Order of two Bloch levels at X in a square lattice with plane group p4

A particle in the infinite continuum has H = −∇² + V, with

V = C₁ − 0.5 C₂ + 0.5 C₃
C₁ = cos x + cos y
C₂ = cos 2x + cos 2y
C₃ = cos(2x − y) + cos(x + 2y)

Lengths are in units of a/2π and energies of (2πħ/a)²/2m, for a square of side a. Reciprocal vectors G = (h, j) have integer entries, and |G|² = h² + j².

At Bloch vector k = (1/2, 0), sector A is even under (x, y) → (−x, −y). Sector B is odd under (−x, −y). Bound their lowest levels, E_A and E_B, and Δ = E_B − E_A.

Bounds are rounded outwards (lower ones down, upper ones up). Percentages and bounds on Δ come from the printed numbers.

Term by term, V ≥ v = −(1×2 + 0.5×2 + 0.5×2) = −4.

Sector A has symmetrized waves of kinetic energy 0.25, 1.25, 1.25, …, of which 15 are needed.

function | kinetic energy t | mean square
f₁ = cos(x/2) | 0.25 | 1/2
f₂ = cos(x/2 + y) | 1.25 | 1/2
f₃ = cos(x/2 − y) | 1.25 | 1/2
f₄ = cos(3x/2) | 2.25 | 1/2
f₅ = cos(3x/2 + y) | 3.25 | 1/2
f₆ = cos(3x/2 − y) | 3.25 | 1/2
f₇ = cos(x/2 + 2y) | 4.25 | 1/2
f₈ = cos(x/2 − 2y) | 4.25 | 1/2
f₉ = cos(5x/2) | 6.25 | 1/2
f₁₀ = cos(3x/2 + 2y) | 6.25 | 1/2
f₁₁ = cos(3x/2 − 2y) | 6.25 | 1/2
f₁₂ = cos(5x/2 + y) | 7.25 | 1/2
f₁₃ = cos(5x/2 − y) | 7.25 | 1/2
f₁₄ = cos(x/2 + 3y) | 9.25 | 1/2
f₁₅ = cos(3x/2 + 3y) | 11.25 | 1/2

C₁f₁ = (1/2) f₁ + (1/2) f₂ + (1/2) f₃ + (1/2) f₄
C₂f₁ = (1/2) f₄ + (1/2) f₇ + (1/2) f₈ + (1/2) f₉
C₃f₁ = (1/2) f₆ + (1/2) f₇ + (1/2) f₁₀ + (1/2) f₁₃
Vf₁ = 0.5 f₁ + 0.5 f₂ + 0.5 f₃ + 0.25 f₄ + 0.25 f₆ − 0.25 f₈ − 0.25 f₉ + 0.25 f₁₀ + 0.25 f₁₃
C₁f₂ = (1/2) f₁ + (1/2) f₃ + (1/2) f₅ + (1/2) f₇
C₂f₂ = (1/2) f₃ + (1/2) f₆ + (1/2) f₁₂ + (1/2) f₁₄
C₃f₂ = (1/2) f₂ + (1/2) f₉ + (1/2) f₁₁ + (1/2) f₁₅
Vf₂ = 0.5 f₁ + 0.25 f₂ + 0.25 f₃ + 0.5 f₅ − 0.25 f₆ + 0.5 f₇ + 0.25 f₉ + 0.25 f₁₁ − 0.25 f₁₂ − 0.25 f₁₄ + 0.25 f₁₅

So f₁ has energy θ = 0.25 + 0.5 = 0.75, and squared couplings (after normalization) w₂ = 0.5² = 0.25, w₃ = 0.5² = 0.25, w₄ = 0.25² = 0.0625, w₆ = 0.25² = 0.0625, w₈ = 0.25² = 0.0625, w₉ = 0.25² = 0.0625, w₁₀ = 0.25² = 0.0625 and w₁₃ = 0.25² = 0.0625. Orthogonal to f₁ and f₂, H ≥ t + v ≥ 1.25 − 4 = −2.75. So E = −2.84 is a lower bound if the Schur complement of H − E on f₁ and f₂ is nonnegative. Each other function lowers that by at most the product of its couplings over t + v − E, which leaves 1/2 × [[a, b], [b, c]], with
a = 3.59 − 0.25/0.09 − 0.0625/1.09 − 0.0625/2.09 − 0.0625/3.09 − 0.125/5.09 − 0.0625/6.09 ≥ 0.669
c = 4.34 − 0.0625/0.09 − 0.3125/2.09 − 0.25/3.09 − 0.125/5.09 − 0.0625/6.09 − 0.0625/8.09 − 0.0625/10.09 ≥ 3.366
|b| = |0.5 − 0.125/0.09 + 0.0625/2.09 + 0.0625/5.09| ≤ 0.847
As a > 0 and ac ≥ b², E_A ≥ −2.84. From above, f₁ + u f₂ has energy (0.75 + u + 1.5 u²)/(1 + u²), and u = −0.5 gives E_A ≤ 0.50.

Sector B starts at t = 0.25, 1.25, 1.25, …, of which 15 are needed.

function | t | mean square
g₁ = sin(x/2) | 0.25 | 1/2
g₂ = sin(x/2 + y) | 1.25 | 1/2
g₃ = sin(x/2 − y) | 1.25 | 1/2
g₄ = sin(3x/2) | 2.25 | 1/2
g₅ = sin(3x/2 + y) | 3.25 | 1/2
g₆ = sin(3x/2 − y) | 3.25 | 1/2
g₇ = sin(x/2 + 2y) | 4.25 | 1/2
g₈ = sin(x/2 − 2y) | 4.25 | 1/2
g₉ = sin(5x/2) | 6.25 | 1/2
g₁₀ = sin(3x/2 + 2y) | 6.25 | 1/2
g₁₁ = sin(3x/2 − 2y) | 6.25 | 1/2
g₁₂ = sin(5x/2 − y) | 7.25 | 1/2
g₁₃ = sin(5x/2 + 2y) | 10.25 | 1/2
g₁₄ = sin(7x/2) | 12.25 | 1/2
g₁₅ = sin(7x/2 − y) | 13.25 | 1/2

C₁g₁ = −(1/2) g₁ + (1/2) g₂ + (1/2) g₃ + (1/2) g₄
C₂g₁ = −(1/2) g₄ + (1/2) g₇ + (1/2) g₈ + (1/2) g₉
C₃g₁ = −(1/2) g₆ − (1/2) g₇ + (1/2) g₁₀ + (1/2) g₁₂
Vg₁ = −0.5 g₁ + 0.5 g₂ + 0.5 g₃ + 0.75 g₄ − 0.25 g₆ − 0.5 g₇ − 0.25 g₈ − 0.25 g₉ + 0.25 g₁₀ + 0.25 g₁₂
C₁g₄ = (1/2) g₁ + (1/2) g₅ + (1/2) g₆ + (1/2) g₉
C₂g₄ = −(1/2) g₁ + (1/2) g₁₀ + (1/2) g₁₁ + (1/2) g₁₄
C₃g₄ = −(1/2) g₃ + (1/2) g₈ + (1/2) g₁₃ + (1/2) g₁₅
Vg₄ = 0.75 g₁ − 0.25 g₃ + 0.5 g₅ + 0.5 g₆ + 0.25 g₈ + 0.5 g₉ − 0.25 g₁₀ − 0.25 g₁₁ + 0.25 g₁₃ − 0.25 g₁₄ + 0.25 g₁₅

Here θ = 0.25 − 0.5 = −0.25, and w₂ = 0.5² = 0.25, w₃ = 0.5² = 0.25, w₄ = 0.75² = 0.5625, w₆ = 0.25² = 0.0625, w₇ = 0.5² = 0.25, w₈ = 0.25² = 0.0625, w₉ = 0.25² = 0.0625, w₁₀ = 0.25² = 0.0625 and w₁₂ = 0.25² = 0.0625. Keeping g₁ and g₄, with E = −2.99 below 1.25 − 4:
a = 2.74 − 0.5/0.24 − 0.0625/2.24 − 0.3125/3.24 − 0.125/5.24 − 0.0625/6.24 ≥ 0.498
c = 5.24 − 0.0625/0.24 − 0.5/2.24 − 0.0625/3.24 − 0.375/5.24 − 0.0625/9.24 − 0.0625/11.24 − 0.0625/12.24 ≥ 4.648
|b| = |0.75 + 0.125/0.24 + 0.125/2.24 + 0.0625/3.24 + 0.1875/5.24| ≤ 1.382
As a > 0 and ac ≥ b², E_B ≥ −2.99. From above, g₁ + u g₄ has energy (−0.25 + 1.5 u + 2.25 u²)/(1 + u²), and u = −0.28 gives E_B ≤ −0.45.

So far −3.49 ≤ Δ ≤ 2.39, which leaves the order open. Now let P project on a sector's n functions of least kinetic energy, listed above or not. Ritz's upper bound ignores the rest. Schur's lower bound keeps the couplings to them, but lowers V to −4 among them. Aronszajn's lowers W = V + 4 ≥ 0 to WP(PWP)⁻¹PW, and also bounds the second level, which Temple's inequality needs.

sector | n | Ritz (upper) | Schur | Aronszajn | Temple | (upper − best lower)/splitting | time
A | 1 | 0.75 | −2.90 | −2.79 | no bound | 239% | 4 ms
A | 3 | 0.36 | −1.80 | −1.77 | no bound | 144% | 4 ms
A | 8 | 0.29 | 0.14 | 0.15 | −0.62 | 9.4% | 4 ms
A | 19 | 0.2282 | 0.2258 | 0.2259 | 0.1859 | 0.16% | 5 ms
A | 43 | 0.2263972 | 0.2263922 | 0.2263924 | 0.2261552 | 0.00032% | 8 ms
B | 1 | −0.25 | −2.99 | −2.81 | no bound | 173% | 3 ms
B | 3 | −0.71 | −2.27 | −2.03 | no bound | 89% | 3 ms
B | 8 | −1.14 | −1.34 | −1.31 | −1.60 | 11% | 4 ms
B | 19 | −1.2523 | −1.2584 | −1.2581 | −1.2884 | 0.39% | 5 ms
B | 43 | −1.2571646 | −1.2571740 | −1.2571736 | −1.2573039 | 0.00061% | 7 ms

Hence −1.4835708 ≤ Δ ≤ −1.4835570, and B is lower. Among all the levels at this k (uncertified), E_A is band 2 and E_B is band 1.

First-order perturbation theory gives Δ = −1. Second order gives 0.75 − 0.5/1 − 0.0625/2 − 0.0625/3 − 0.0625/4 − 0.125/6 − 0.0625/7 ≈ 0.15253 for A, which is provably too low, by about 5.0% of |Δ|. For B it gives −0.25 − 0.5/1 − 0.5625/2 − 0.0625/3 − 0.3125/4 − 0.125/6 − 0.0625/7 ≈ −1.15997, which is provably too high, by about 6.6% of |Δ|.

Against E_A ≈ 0.2264, at n = 8 the Ritz value, 0.2852, is 0.0588 too high and the Schur bound, 0.1427, is 0.0837 too low. The omitted part of the state has mean kinetic energy 6.9 and mean potential −1.0 (uncertified), where the bound assumes −4. Giving every omitted function the least of their kinetic energies, 6.25, makes the Schur bound 0.1082, which multiplies its error by 1.4.